A screened interlayer exciton in a magnetic field

For layers 0.25 apart with screening length r₀ = 1, the attraction is modelled as v = ∫₀^∞ e^(−t) dt/√(r² + 0.0625 + t²). In excitonic units the relative motion in the continuum plane has H = −½∇² + V, with V = −v + 0.00125r² for equal masses and zero pseudomomentum in a field B = 0.1. Enclose E, the lowest level with angular momentum m = 3.

Bounds are rounded outwards (lower ones down, upper ones up), and coefficients so as to lower each tangent and raise the parabola. Gaps and percentages come from the printed numbers.

On radial functions, with measure r dr, H = −½(d²/dr² + (1/r)d/dr) + 4.5/r² + V. Near 0, v ≈ 1.712, and far out v ≈ 1/r − (33/32)/r³. Since V ≥ −1/r, the Coulomb level with no nodes, n = 7/2, gives E ≥ −1²/(2·3.5²) = −2/49. V is convex in 1/r, so it lies above its tangent at r = 7, 0.179 − 1.807/r. Hence E ≥ 0.179 − 1.807²/(2·3.5²) ≥ 0.0457. V is concave in r², so it lies below the parabola −0.1876 + 0.002259r² that touches at r = 7.8. Its frequency is ω = √0.004518, so E ≤ −0.1876 + 4ω ≤ 0.0813.

The positive function ψ = r³ (r + 43)^(94.6) exp(−2.4r) has
  Hψ/ψ = V − 2.88 + 0.7/r + 234.74/(r + 43) − 4427.28/(r + 43)².
Interval arithmetic shows that this exceeds 0.064 everywhere, so by Barta's theorem E does too.
Some values, each from the unrounded v:
r | r·v | V | tangent | parabola | Hψ/ψ
0.2 | 0.303 | −1.51 | −8.86 | −0.188 | 2.17
0.7 | 0.648 | −0.924 | −2.40 | −0.186 | 0.249
2 | 0.875 | −0.433 | −0.725 | −0.179 | 0.0674
4 | 0.953 | −0.218 | −0.273 | −0.151 | 0.0670
5 | 0.967 | −0.162 | −0.182 | −0.131 | 0.0667
7 | 0.982 | −0.0790 | −0.0791 | −0.0769 | 0.0649
10 | 0.990 | 0.0260 | −0.00170 | 0.0383 | 0.0689
20 | 0.997 | 0.450 | 0.0887 | 0.716 | 0.216
40 | 0.999 | 1.98 | 0.134 | 3.43 | 1.30

Temple's E ≥ ⟨H⟩ − variance/(ρ − ⟨H⟩) needs a floor ρ under all but one level of m = 3. The tangent at r = 8.2, with n = 9/2, gives 0.249 − 2.34²/(2·4.5²) ≥ 0.1138. Counting nodes in a staircase below V gives ρ = 0.174. The trial φ = r³ (1 + 0.66r)exp(−0.66r) has Hφ = r³ (1.7424 − 0.143748r)exp(−0.66r) + Vφ, so ⟨H⟩ ≈ 0.14520 − 0.14942 + 0.07365 = 0.06943, the first term being kinetic, with variance 6.49e-4. Subtracting 6.49e-4/0.105 gives E ≥ 0.0632.

Lehmann's and Ritz's bounds from r³ (1 + αr)exp(−αr), with a geometric sequence of α chosen afresh in each row. The moments (uncertified) are Ritz's, and the variance is that of the mixture with the highest Temple bound. Gaps are relative to the last ⟨v⟩.
functions | first α | ratio | ⟨r⟩ | ⟨v⟩ | variance | lower | upper | gap/⟨v⟩ | seconds, given the α
1 | 0.66 | – | 7.30 | 0.149 | 6.5e-4 | 0.0632 | 0.0695 | 0.043 | 0.005
2 | 0.75 | 1.2 | 7.26 | 0.147 | 2.7e-4 | 0.0653 | 0.0676 | 0.016 | 0.007
3 | 0.54 | 1.2 | 7.32 | 0.146 | 1.2e-4 | 0.06629 | 0.06713 | 0.0058 | 0.009
5 | 0.5 | 1.2 | 7.28 | 0.146 | 2.5e-5 | 0.06673 | 0.06688 | 0.0010 | 0.01
8 | 0.7 | 1.2 | 7.28 | 0.146 | 1.4e-6 | 0.066838 | 0.066851 | 8.9e-5 | 0.02
12 | 0.3 | 1.2 | 7.28 | 0.146 | 5.4e-8 | 0.06684835 | 0.06684883 | 3.3e-6 | 0.02
17 | 0.4 | 1.2 | 7.28 | 0.146 | 2.1e-8 | 0.06684862 | 0.06684880 | 1.2e-6 | 0.03

So 0.06684862 ≤ E ≤ 0.06684880. Half of the variance comes from r < 7.4 with one function, and from r < 11 with 17. Relative to ⟨v⟩, the earlier lower bounds fall short of the best upper one by 74% (Coulomb), 14% (tangent) and 2.0% (Barta).

Varying B:
B | tangent | parabola | lower | upper
0.035 | −0.0227 | −0.0054 | −0.01664 | −0.01663
0.07 | 0.0115 | 0.0386 | 0.02549 | 0.02550
0.1 | 0.0457 | 0.0813 | 0.06684 | 0.06685
0.14 | 0.0954 | 0.142 | 0.12608 | 0.12609
0.28 | 0.287 | 0.3716 | 0.35183 | 0.35185